Bounds on the spin states of a ligand-centred triangle of ions of spin 1/2, 1 and 1, with an extra electron

The cluster has seven orbitals and 10 electrons, with model parameters in eV:
- ion A: orbital d₁ at ε = −4; U = 8
- ions B and C: orbitals d₁ and d₂ at ε = −10; U = 8, J = 1
- ligand L: orbitals x and y at ε = −8; U = 4, J = 0.8
Each atom has Σ εᵢnᵢ + U Σ nᵢ↑nᵢ↓, plus Kanamori's (U − 5J/2)nᵢnⱼ − 2J Sᵢ·Sⱼ + J(c†ᵢ↑c†ᵢ↓cⱼ↓cⱼ↑ + h.c.) for each pair of its orbitals. The hopping −t Σσ (c†ᵢσ cⱼσ + h.c.) has t = 1.5 for A(d₁)–L(x); t = −0.75 for B(d₁)–L(x) and C(d₁)–L(x); t = 1.3 for B(d₁)–L(y); t = −1.3 for C(d₁)–L(y).

E(S) is this finite model's lowest energy with total spin S, measured from −46 eV, the rounded minimum without hopping. Which spin is lowest, and how much of the Hilbert space does a proof need?

Bounds are rounded outwards (lower ones down, upper ones up, after a tiny safety margin that can shift even round values). Differences and percentages come from the printed numbers.

Write n(s) for an atom with n electrons and spin s. The atomic multiplets used below are
- A: 0(0) at 0; 1(1/2) at −4; 2(0) at 0
- B and C: 1(1/2) at −10; 2(1) at −15; 2(0) at −13 and −11; 3(1/2) at −11; 4(0) at −2
- L: 2(1) at −14.4; 2(0) at −12.8 and −11.2; 3(1/2) at −16; 4(0) at −16

Sort the states of spin S into classes by the multiplet on each atom, merging classes that differ by a symmetry of the bond pattern. If a state's parts have lengths xₖ, then ⟨H⟩ ≥ Σ fₖxₖ² − 2Σ τₖₗxₖxₗ, where fₖ is class k's atomic energy and τₖₗ, for l < k, is the norm of the hopping between two classes. So this comparison matrix's lowest eigenvalue bounds E(S) from below. H also conserves the parity of the electron count in each of {A(d₁), B(d₁), C(d₁), L(x), L(y)}, B(d₂) and C(d₂), so each parity sector can have its own matrix, and E(S) is at least the least of their bounds. Numerically a lowest state lies in (odd, even, odd) for S = 0 and (even, odd, odd) for S = 1 and 2. There the matrix has 27 classes for S = 0, 12 classes for S = 1 and five classes for S = 2, of which the table lists the main ones.

class | A B C L | f | τ to earlier rows, S = 0 | τ to earlier rows, S = 1 | τ to earlier rows, S = 2 | x² at the bound, S = 2 | true weight
1 | 1(1/2) 3(1/2) 2(1) 4(0) | 0 | – | – | – | 0.442 | 0.509
2 | 2(0) 2(1) 2(1) 4(0) | 0 | no such state | – | – | 0.303 | 0.254
3 | 1(1/2) 3(1/2) 2(0) 4(0) | 2 | – | – | no such state | – | –
4 | 2(0) 2(1) 2(0) 4(0) | 2 | no such state | – | no such state | – | –
5 | 1(1/2) 3(1/2) 2(0) 4(0) | 4 | – | no such state | no such state | – | –
6 | 1(1/2) 3(1/2) 3(1/2) 3(1/2) | 4 | 1.50 to 1, 1.68 to 3, 1.50 to 5 | 1.84 to 1, 1.68 to 3 | 1.84 to 1 | 0.061 | 0.075
7 | 2(0) 3(1/2) 2(1) 3(1/2) | 4 | 1.50 to 1 | 1.50 to 1, 2.12 to 2, 1.50 to 4 | 1.50 to 1, 2.12 to 2 | 0.181 | 0.149
8 | 2(0) 3(1/2) 2(0) 3(1/2) | 6 | 1.50 to 3 | 1.50 to 3, 1.50 to 4 | no such state | – | –
9 | 0(0) 3(1/2) 3(1/2) 4(0) | 8 | 2.12 to 6 | 2.12 to 6 | no such state | – | –
10 | 1(1/2) 4(0) 2(1) 3(1/2) | 9 | 1.50 to 1 | no such state | no such state | – | –
11 | 2(0) 3(1/2) 1(1/2) 4(0) | 9 | 1.84 to 7, 1.06 to 8 | 1.84 to 7, 1.06 to 8 | no such state | – | –
12 | 2(0) 3(1/2) 3(1/2) 2(1) | 9.6 | 1.50 to 6, 0.750 to 7, 1.84 to 8 | 1.50 to 6, 1.84 to 7, 1.50 to 8 | 1.50 to 6, 2.12 to 7 | 0.013 | 0.013
13 | 2(0) 3(1/2) 3(1/2) 2(0) | 11.2 | 1.50 to 6, 1.30 to 7, 1.06 to 8 | 1.50 to 6, 1.84 to 7, 1.06 to 8 | no such state | – | –
14 | 2(0) 3(1/2) 3(1/2) 2(0) | 12.8 | 1.50 to 6, 1.30 to 7, 1.06 to 8 | 1.50 to 6, 1.84 to 7, 1.06 to 8 | no such state | – | –

With their entries unrounded, the whole matrices' lowest eigenvalues are at least −1.791, −2.236 and −1.645. Next, keep all states below a cut in f. Alone they give an upper bound. Keeping their coupling to the rest, whose own block is replaced by floors from its comparison matrix, gives a lower bound. For S = 2 the cuts keep 5, 5, 21, 29 and 35 of 35 states. The last row is a verified diagonalization, and the others took 0.7 s in all.

method | E(0) | E(1) | E(2)
classes by charge alone | ≥ −2.784 | ≥ −2.551 | ≥ −1.805
classes by multiplet | ≥ −2.341 | ≥ −2.783 | ≥ −1.805
classes by multiplet and parity | ≥ −1.933 | ≥ −2.236 | ≥ −1.645
cut at 1 eV | [−1.933, 0.001] | [−2.236, 0.001] | [−1.506, 0.001]
cut at 3 eV | [−1.933, 0.001] | [−2.236, 0.001] | [−1.506, 0.001]
cut at 6 eV | [−1.328, −1.141] | [−1.386, −1.206] | [−1.409, −1.279]
cut at 10 eV | [−1.276, −1.188] | [−1.326, −1.302] | [−1.409, −1.408]
cut at 16 eV | [−1.271, −1.248] | [−1.326, −1.325] | [−1.409, −1.408]
all states | [−1.2693, −1.2692] | [−1.3252, −1.3251] | [−1.4088, −1.4087]

For S = 2 the multiplet bound in the sector shown misses the last row's upper end by 0.2363 eV, or 17% of |E(2)|, which measures the gain from hopping. Making the true state's couplings between classes all negative changes nothing, so the slack comes from its parts not attaining the norms and floors. Finer classes needn't help: for S = 1, splitting the charge classes by multiplet lowers the bound. The ground state is a quintet, and the triplet is 83.5 to 83.7 meV higher. Given its upper bound, the rows down to the cut at 6 eV already exclude the other spins shown. Comparing the bounds by multiplet and parity with each other would wrongly favour S = 1.

With every hopping scaled, the bound by multiplet and parity and a numerical eigenvector give these brackets.

factor | E(0) | E(1) | E(2) | width/|E(2)|
0.25 | [−0.125, −0.090] | [−0.132, −0.096] | [−0.128, −0.103] | 24%
0.5 | [−0.496, −0.347] | [−0.546, −0.370] | [−0.481, −0.399] | 21%
1.5 | [−4.328, −2.665] | [−4.854, −2.774] | [−3.137, −2.752] | 14%
2 | [−7.385, −4.784] | [−8.113, −4.671] | [−4.792, −4.272] | 12%